A one-dimensional cluster ABCD with contact forces

The real line holds one particle A of mass 1, one particle B of mass 2, one particle C of mass 1 and a fixed centre D. H = Σpᵢ²/2mᵢ + Σgᵢⱼδ(xᵢ − xⱼ) over six pairs (ħ = 1), where g(AB) = 1, g(AC) = −1, g(AD) = −1, g(BC) = −2, g(BD) = 0 and g(CD) = −4. Is ABCD stable, and where is the bottom E of its spectrum?

Decimal bounds, including those on the margin of stability, are rounded outwards (lower ones down, upper ones up). Percentages come from the printed bounds.

A pair of reduced mass μ has the cusp exp(−κ|x|), with κ = −μg: κ(AB) = −1 × 2/3 = −2/3, κ(AC) = 1 × 1/2 = 1/2, κ(AD) = 1 × 1 = 1, κ(BC) = 2 × 2/3 = 4/3, κ(BD) = 0 × 2 = 0 and κ(CD) = 4 × 1 = 4. So AC is bound at −½ × 1/2 × 1 = −1/4, AD is bound at −½ × 1 × 1 = −1/2, BC is bound at −½ × 4/3 × 2 = −4/3 and CD is bound at −½ × 4 × 4 = −8.

Share each particle's kinetic energy equally among its attractive pairs (two for A, one for B, three for C), which then have reduced masses μ(AC) = 6/5, μ(AD) = 2, μ(BC) = 6/5 and μ(CD) = 3. Dropping the AB repulsion leaves E ≥ −Σμg²/2 = −28.

Barta: E is at least the least Hψ/ψ of any positive ψ. The product ψ of the six cusps cancels every δ, and decays in each gap at the rate a = Σκ of the pairs spanning it. With vᵢ = −∂ᵢ ln ψ/mᵢ, the twelve orderings up to reflection have
ordering | a | v | Hψ/ψ = −Σ½mv² | probability, rounded to sum to 1
ABCD | 5/6, 17/6, 5 | −5/6, −1, −13/6, 0 | −133/36 | 0.0616
ABDC | 5/6, 17/6, 35/6 | −5/6, −1, 0, 35/6 | −661/36 | 0.0528
ACBD | 5/6, 17/3, 5 | −5/6, −29/6, 1/3, 0 | −437/36 | 0.0308
ACDB | 5/6, 17/3, 2/3 | −5/6, −29/6, 0, 1/3 | −437/36 | 0.2309
ADBC | 5/6, 23/6, 35/6 | −5/6, 0, −1, 35/6 | −661/36 | 0.0390
ADCB | 5/6, 23/6, 2/3 | −5/6, 0, 19/6, 1/3 | −197/36 | 0.3413
BACD | 2/3, 17/6, 5 | −1/3, −13/6, −13/6, 0 | −173/36 | 0.0769
BADC | 2/3, 17/6, 35/6 | −1/3, −13/6, 0, 35/6 | −701/36 | 0.0659
BCAD | 2/3, 23/6, 5 | −1/3, −19/6, −7/6, 0 | −209/36 | 0.0569
BDAC | 2/3, 17/3, 35/6 | −1/3, 0, −1/6, 35/6 | −617/36 | 0.0330
CABD | 35/6, 17/3, 5 | −35/6, 1/6, 1/3, 0 | −617/36 | 0.0044
CBAD | 35/6, 23/6, 5 | −35/6, 1, −7/6, 0 | −673/36 | 0.0065
The least value, in BADC, proves E ≥ −701/36 ≥ −19.4723. The probabilities go as 1/Πa, and averaging with their unrounded values gives E ≤ −101497/10460 ≤ −9.7033.

The v need not be a gradient. Squaring ∂ᵢ + mᵢvᵢ proves E ≥ −max Σ½mv² whenever the separation speeds of two neighbours, before and after their exchange, add up to at least −2g: −2 for AB, 2 for AC, 2 for AD, 4 for BC, 0 for BD and 8 for CD. The centre D keeps v = 0. The optimum rounds to this, with v reversed and negated in mirror images.
ordering | v | Σ½mv²
ABCD | −1.56, −2.14, −3.42, 0 | 11.6446
ABDC | −0.64, −0.97, 0, 4.58 | 11.6339
ACBD | −1.29, −4.52, 0.76, 0 | 11.62485
ACDB | −1.53, −4.45, 0, 0.76 | 11.6493
ADBC | −0.82, 0, −0.97, 4.55 | 11.62835
ADCB | −1.55, 0, 3.55, 2.03 | 11.6234
BACD | −1.15, −2.57, −3.73, 0 | 11.5814
BADC | −0.48, −2.15, 0, 4.27 | 11.6581
BCAD | −2.25, −3.61, −0.45, 0 | 11.6798
BDAC | −0.49, 0, −0.15, 4.77 | 11.6278
CABD | −4.74, 0.49, 0.49, 0 | 11.59395
CBAD | −4.54, 0.82, −1.18, 0 | 11.6744
In ACDB, for instance, AC has −2.92 + 4.92 = 2 with CADB, CD has 4.45 + 3.55 = 8 with ADCB and DB has 0.76 − 0.76 = 0 with ACBD. Hence E ≥ −11.6798.

For an upper bound, let the rate in a gap depend freely on the two groups that it separates: a = 1.2 for A–BCD, 2 for B–ACD, 5 for C–ABD, 6.6 for D–ABC, 3.8 for AB–CD, 5.7 for AC–BD and 5.4 for AD–BC.
ordering | probability, rounded to sum to 1 | v | Σ½mv² | contacts Σga
ABCD | 0.0900 | −1.2, −1.3, −2.8, 0 | 6.330 | 1.2 − 7.6 − 26.4 = −32.8
ABDC | 0.1188 | −1.2, −1.3, 0, 5 | 14.91 | 1.2 − 20 = −18.8
ACBD | 0.0600 | −1.2, −4.5, −0.45, 0 | 11.05 | −1.2 − 11.4 = −12.6
ACDB | 0.1981 | −1.2, −4.5, 0, 1 | 11.85 | −1.2 − 22.8 = −24
ADBC | 0.0836 | −1.2, 0, 0.2, 5 | 13.26 | −1.2 − 10 = −11.2
ADCB | 0.2091 | −1.2, 0, 3.4, 1 | 7.500 | −1.2 − 21.6 − 4 = −26.8
BACD | 0.0540 | −1, −1.8, −2.8, 0 | 6.540 | 2 − 3.8 − 26.4 = −28.2
BADC | 0.0713 | −1, −1.8, 0, 5 | 15.12 | 2 − 3.8 − 20 = −21.8
BCAD | 0.0380 | −1, −3.4, −1.2, 0 | 7.500 | −4 − 5.4 − 6.6 = −16
BDAC | 0.0475 | −1, 0, 0.7, 5 | 13.75 | −5.7 − 5 = −10.7
CABD | 0.0144 | −5, −0.7, −0.45, 0 | 12.95 | −5 + 5.7 = 0.7
CBAD | 0.0152 | −5, −0.2, −1.2, 0 | 13.26 | −10 + 5.4 − 6.6 = −11.2
The unrounded entries give E ≤ −10.8041, and sums of 3, 8 and 24 such functions give −10.9150, −10.9935 and −11.0295 (0.77 s).

Against E ≤ −11.0295, relative gaps are 154% for shared kinetic energy, 77% for Barta and 5.5% for the unrounded v, whose bound is −11.6357 (20 ms). Dropping the AB repulsion lowers that to −12.382. Uncertified, the optimum's multipliers (and the trial state) give probability 0.188 (0.196) to ACDB, 0.148 (0.191) to ADCB and 0.134 (0.132) to ABDC, the trial state's three likeliest orderings, while ⟨δ⟩ is 0.53 (0.65) for AB, 1.18 (1.07) for AC, 1.23 (1.25) for AD, 2.21 (1.84) for BC, 1.38 (1.79) for BD and 4.24 (4.18) for CD.

The same bound on the fragments gives thresholds of at least −10.8188 for A + BCD, at least −9.5989 for B + ACD, −8 for AB + CD, −11/6 for AD + BC, at least −1.4697 for D + ABC, at least −0.5001 for C + ABD and −1/4 for AC + BD. So ABCD is stable, by at least 0.2107, or about 1.9% of |E|.